A one-dimensional mixture of two Bose gases and one Fermi gas with contact repulsion

Spinless particles fill an infinite line, with ħ = 1, total density 1 and pair potentials λc δ(x − x′). We bound the ground-state energy per particle, E, at λ = 0.05, 0.1, 0.5 and 5.

Species | Density | Mass | c with A | c with B | c with C
A (boson) | 0.2 | 1 | 5 | 2 | 1
B (boson) | 0.4 | 0.5 | 2 | 4 | 2
C (fermion) | 0.4 | 1.25 | 1 | 2 | –

Bounds on E and e(γ) are rounded outwards (lower ones down, upper ones up). Gaps come from the printed numbers.

A Lieb–Liniger gas of density n, inverse mass μ and coupling g has the energy density μn³e(γ)/2, with γ = g/(μn). Here e rises from γ at weak coupling to π²/3, and is enclosed from its integral equation, at the unrounded γ. The lowest state of any symmetry is bosonic, so this is a lower bound for any set of species that share μ and g. Split H into such pieces, where the μ's of those that hold a species add to at most its 1/mass, and the g's of those that hold a pair to at most its λc. The pieces' energies add to a lower bound. Like fermions never meet, so their coupling counts as ∞.

λ | Piece | n | μ | g | γ | e(γ) ≥ | Energy
0.05 | ABC | 1 | 0.037 | 0.05 | 1.35 | 0.80009 | 0.01480
0.05 | AB | 0.6 | 0.52 | 0.05 | 0.160 | 0.13468 | 0.00756
0.05 | BC | 0.8 | 0.027 | 0.05 | 2.31 | 1.1546 | 0.00798
0.05 | A | 0.2 | 0.443 | 0.15 | 1.69 | 0.93846 | 0.00166
0.05 | B | 0.4 | 1.416 | 0.05 | 0.0883 | 0.077650 | 0.00352
0.05 | C | 0.4 | 0.736 | ∞ | ∞ | 3.2898 | 0.07748
So E ≥ 0.1130.
0.1 | ABC | 1 | 0.074 | 0.1 | 1.35 | 0.8000 | 0.02960
0.1 | AB | 0.6 | 0.53 | 0.1 | 0.314 | 0.2459 | 0.01408
0.1 | BC | 0.8 | 0.054 | 0.1 | 2.31 | 1.154 | 0.01595
0.1 | A | 0.2 | 0.396 | 0.3 | 3.79 | 1.539 | 0.00244
0.1 | B | 0.4 | 1.342 | 0.1 | 0.186 | 0.1544 | 0.00663
0.1 | C | 0.4 | 0.672 | ∞ | ∞ | 3.289 | 0.07073
So E ≥ 0.1394.
0.5 | ABC | 1 | 0.32 | 0.5 | 1.56 | 0.8874 | 0.1420
0.5 | AB | 0.6 | 0.665 | 0.5 | 1.25 | 0.7571 | 0.0544
0.5 | BC | 0.8 | 0.25 | 0.5 | 2.50 | 1.211 | 0.0775
0.5 | A | 0.2 | 0.015 | 1.5 | 500 | 3.263 | 0.0002
0.5 | B | 0.4 | 0.765 | 0.5 | 1.63 | 0.9156 | 0.0224
0.5 | C | 0.4 | 0.23 | ∞ | ∞ | 3.289 | 0.0242
So E ≥ 0.320.
5 | ABC | 1 | 0.54 | 5 | 9.26 | 2.255 | 0.609
5 | AB | 0.6 | 0.46 | 5 | 18.1 | 2.674 | 0.133
5 | BC | 0.8 | 0.26 | 5 | 24.0 | 2.807 | 0.187
5 | B | 0.4 | 0.74 | 5 | 16.9 | 2.638 | 0.062
So E ≥ 0.99. Unused coupling: AA 15.

From above, a group of species shares one Lieb–Liniger wavefunction, with μ averaged over its particles and g over its pairs. Groups that overlap are independent, and add the mean field λc n n′ for each two of their species. Separate domains divide the line; n is then the density inside one, and its energy is weighted by its share.

λ | Group | Domain (share) | n | μ | g | γ | e(γ) ≤ | Energy
0.05 | A | 1 (1) | 0.2 | 1 | 0.25 | 1.25 | 0.75584 | 0.003023
0.05 | B | 1 (1) | 0.4 | 2 | 0.2 | 0.250 | 0.20099 | 0.012863
0.05 | C | 1 (1) | 0.4 | 0.8 | ∞ | ∞ | 3.2899 | 0.084221
Mean field adds 0.028000, so E ≤ 0.1282.
0.1 | A | 1 (1) | 0.2 | 1 | 0.5 | 2.50 | 1.212 | 0.00485
0.1 | B | 1 (1) | 0.4 | 2 | 0.4 | 0.500 | 0.3660 | 0.02342
0.1 | C | 1 (1) | 0.4 | 0.8 | ∞ | ∞ | 3.290 | 0.08422
Mean field adds 0.05600, so E ≤ 0.1685.
0.5 | AB | 1 (1) | 0.6 | 5/3 | 29/18 | 1.61 | 0.9069 | 0.1632
0.5 | C | 1 (1) | 0.4 | 0.8 | ∞ | ∞ | 3.290 | 0.0842
Mean field adds 0.2000, so E ≤ 0.448.
5 | AB | 1 (0.62) | 30/31 | 5/3 | 145/9 | 9.99 | 2.311 | 1.082
5 | C | 2 (0.38) | 20/19 | 0.8 | ∞ | ∞ | 3.290 | 0.583
So E ≤ 1.67.

Method | λ = 0.05 | λ = 0.1 | λ = 0.5 | λ = 5
E ≥, pieces of one species (0.02 s per λ) | 0.1001 | 0.1124 | 0.171 | 0.27
E ≥, pieces of up to two species (0.05 s) | 0.1116 | 0.1360 | 0.297 | 0.82
E ≥, pieces of up to three species (0.06 s) | 0.1130 | 0.1394 | 0.320 | 0.99
E ≤, all independent | 0.1282 | 0.1685 | 0.452 | 3.08
E ≤, one group | 2.1714 | 2.1714 | 2.172 | 2.18
E ≤, all apart | 0.2866 | 0.3850 | 0.811 | 1.72
E ≤, best grouping | 0.1282 | 0.1685 | 0.448 | 1.67
best gap/upper bound | 12% | 17% | 29% | 41%